Choosing moments to bound the energy of a C₁₂H₁₂ hydrocarbon with one hexagon in the Hubbard model

The molecule is C₁₂H₁₂, with the SMILES C=CC=Cc1ccccc1C=C. Its 12 carbons, numbered in that order, have one π orbital each, and the 12 bonds are 1–2–…–12 and 5–10. The Hamiltonian is H = −t Σ hᵢⱼ + U Σ nᵢ↑nᵢ↓, where hᵢⱼ = Σσ (c†ᵢσ cⱼσ + h.c.) hops along a bond. Here t = 1 and U = 1.5, so energies are in units of t.

E₀ is the lowest energy of this finite lattice model with 12 π electrons. Which of 10 families of constraints raise a lower bound on it most?

Bounds are rounded outwards (lower ones down, upper ones up), and in the table of candidates, shares between 1.5% and 2% are rounded down. Unless stated otherwise, gaps and percentages come from the printed numbers.

The Hückel levels are ±2.258, ±1.669, ±1.414, ±1.173, ±0.744 and ±0.430, so 12 free electrons close a shell below a gap of 0.860, at a total of −15.38. With the interaction, the best determinant found gives E₀ ≤ −10.8770, and a Lanczos vector of spin 0 over 853,776 determinants gives E₀ ≤ −11.4048. Their difference, 0.5278, serves as the correlation energy.

A ground state makes the matrix ⟨A†B⟩ positive semidefinite for A, B in any list of operators, and has ⟨A†(Σnᵢ − 12)⟩ = 0, so the least ⟨H⟩ under these conditions is a lower bound. The first list has 1, cᵢσ, nᵢ, nᵢ↑nᵢ↓, cᵢ↑cᵢ↓, the spins Sᵢ and their adjoints. Averaging over spin rotations and particle–hole conjugation leaves 312 unknown moments, and the bound is −15.3771, which up to rounding is no better than dropping the interaction. No state has the optimal moments found. They make atom 2 empty, single and double with probabilities p₀ = 0.000, p₁ = 1.000 and p₂ = 0.000, for which Cauchy–Schwarz limits √(⟨h₁₂⟩² + ⟨h₂₃⟩²) to √(8p₁)(√p₀ + √p₂) = 0.00, yet they have √(1.745² + 0.962²) = 1.99.

At atom 5 the equations of motion are
  [c₅↑, H] = −c₄↑ − c₆↑ − c₁₀↑ + 1.5n₅↓c₅↑,
  [n₅↓c₅↑, H] = 1.5n₅↓c₅↑ − (n₅↓c₄↑ − S⁻₅c₄↓ + c†₄↓c₅↑c₅↓) − (n₅↓c₆↑ − S⁻₅c₆↓ + c†₆↓c₅↑c₅↓) − (n₅↓c₁₀↑ − S⁻₅c₁₀↓ + c†₁₀↓c₅↑c₅↓).
They suggest some of these 10 candidates, each taken together with adjoints, spin-rotated images and i ↔ j:
- Hubbard operators: nᵢ↓cᵢ↑ on the 12 atoms
- bond hops: c†ᵢσ cⱼσ′ on the 12 bonds
- bond pairs: cᵢσ cⱼσ′ on the 12 bonds
- spin-dressed electrons: Sᶻᵢcⱼ↑ + S⁻ᵢcⱼ↓ on the 12 bonds
- charge-dressed electrons: nᵢcⱼ↑ on the 12 bonds
- assisted hops: Σσ (nᵢ,−σ − ½)c†ᵢσ cⱼσ on the 12 bonds
- distant spin dressings: Sᶻᵢcₖ↑ + S⁻ᵢcₖ↓ on the 14 pairs i, k two bonds apart
- distant hops: c†ᵢσ cₖσ′ on the 14 pairs i, k two bonds apart
- three-site density matrices: ρ ⪰ 0 on the 14 connected triples
- stationarity conditions: ⟨[H, A†B]⟩ = 0, true of any eigenstate, for A and B of the form cᵢ↑ or nᵢ↓cᵢ↑

Each round tries every candidate left. The table gives the share of the remaining gap that it closes, and the best is kept. A row ends when its family is kept. We stop after six rounds. Figures for sets whose bounds aren't printed use unrounded values.

candidate | round 1 | round 2 | round 3 | round 4 | round 5 | round 6
Hubbard operators | 93%
bond hops | 85% | 1% | 10% | 6% | 15% | 6%
bond pairs | 45% | 0% | 0% | 0% | 8% | 6%
spin-dressed electrons | 0% | 56%
charge-dressed electrons | 60% | 24% | 12% | 11% | 20%
assisted hops | 43% | 0% | 0% | 0% | 0% | 0%
distant spin dressings | 0% | 33% | 42%
distant hops | 0% | 0% | 1.6% | 0.1% | 0.4% | <0.1%
three-site density matrices | 74% | 22% | 18% | 13%
stationarity conditions | 0% | 0% | 1% | 1% | 7% | 5%

round | added | moments | largest block | seconds for the kept set | E₀ ≥ | gap/correlation energy
1 | Hubbard operators | 408 | 24 | 0.1 | −11.6964 | 55%
2 | spin-dressed electrons | 766 | 48 | 0.6 | −11.5324 | 24%
3 | distant spin dressings | 1497 | 76 | 2.7 | −11.4791 | 14%
4 | three-site density matrices | 1875 | 76 | 7.0 | −11.4695 | 12%
5 | charge-dressed electrons | 2583 | 100 | 16 | −11.4566 | 9.8%
6 | bond hops | 2883 | 100 | 19 | −11.4537 | 9.3%

The spin-dressed electrons work together with the Hubbard operators: they raise the bound by under 0.001 in round 1, but by 0.1640 in round 2. Once the Hubbard operators are in, the gain from bond hops falls from 3.364 to 0.003. Leaving one family out of the final set multiplies its gap by 3.0 (Hubbard operators), 1.89 (spin-dressed electrons), 1.75 (distant spin dressings), 1.29 (three-site density matrices), 1.13 (charge-dressed electrons) and 1.06 (bond hops).

Here are some uncertified moments of the optima found, beside the trial state's. Spin correlations are left out where the energy needn't fix them yet.

moment | round 1 | round 2 | round 6 | trial state
⟨n₁↑n₁↓⟩ | 0.132 | 0.152 | 0.162 | 0.166
⟨n₂↑n₂↓⟩ | 0.176 | 0.185 | 0.186 | 0.188
⟨n₃↑n₃↓⟩ | 0.159 | 0.176 | 0.186 | 0.191
⟨n₄↑n₄↓⟩ | 0.157 | 0.176 | 0.183 | 0.188
⟨n₅↑n₅↓⟩ | 0.181 | 0.197 | 0.203 | 0.210
⟨n₆↑n₆↓⟩ | 0.167 | 0.183 | 0.190 | 0.198
⟨n₇↑n₇↓⟩ | 0.173 | 0.187 | 0.191 | 0.199
⟨h₁₂⟩ | 1.587 | 1.627 | 1.644 | 1.663
⟨h₂₃⟩ | 1.013 | 0.966 | 0.936 | 0.917
⟨h₃₄⟩ | 1.411 | 1.471 | 1.510 | 1.535
⟨h₄₅⟩ | 0.956 | 0.920 | 0.890 | 0.862
⟨h₅₆⟩ | 1.139 | 1.160 | 1.172 | 1.183
⟨h₅,₁₀⟩ | 1.013 | 1.047 | 1.069 | 1.085
⟨h₆₇⟩ | 1.309 | 1.315 | 1.314 | 1.317
⟨S₁·S₂⟩ | – | −0.393 | −0.389 | −0.394
⟨S₂·S₃⟩ | – | −0.161 | −0.125 | −0.113
⟨S₃·S₄⟩ | – | −0.331 | −0.326 | −0.326
⟨S₄·S₅⟩ | – | −0.136 | −0.110 | −0.094
⟨S₅·S₆⟩ | – | −0.195 | −0.185 | −0.180
⟨S₅·S₁₀⟩ | – | −0.162 | −0.149 | −0.148

With the multipliers checked in interval arithmetic, the families kept give −11.4537 ≤ E₀ ≤ −11.4048. For other values of U, here is the bracket with the first list and Hubbard operators, and the share of it that one more family closes.

U | 1 | 2 | 4 | 8 | 16
E₀ ≤ | −12.611 | −10.313 | −7.041 | −3.984 | −2.070
E₀ ≥ | −12.756 | −10.773 | −8.048 | −5.139 | −2.861
bond hops | 0% | 2% | 4% | 3% | 2%
bond pairs | 0% | 0% | 0% | 0% | 0%
spin-dressed electrons | 55% | 56% | 54% | 54% | 57%
charge-dressed electrons | 26% | 22% | 20% | 20% | 17%
assisted hops | 0% | 0% | 0% | 0% | 0%
distant spin dressings | 34% | 31% | 25% | 19% | 10%
distant hops | 0% | 0% | 0% | 0% | 0%
three-site density matrices | 18% | 26% | 32% | 42% | 54%
stationarity conditions | 0% | 0% | 0% | 0% | 0%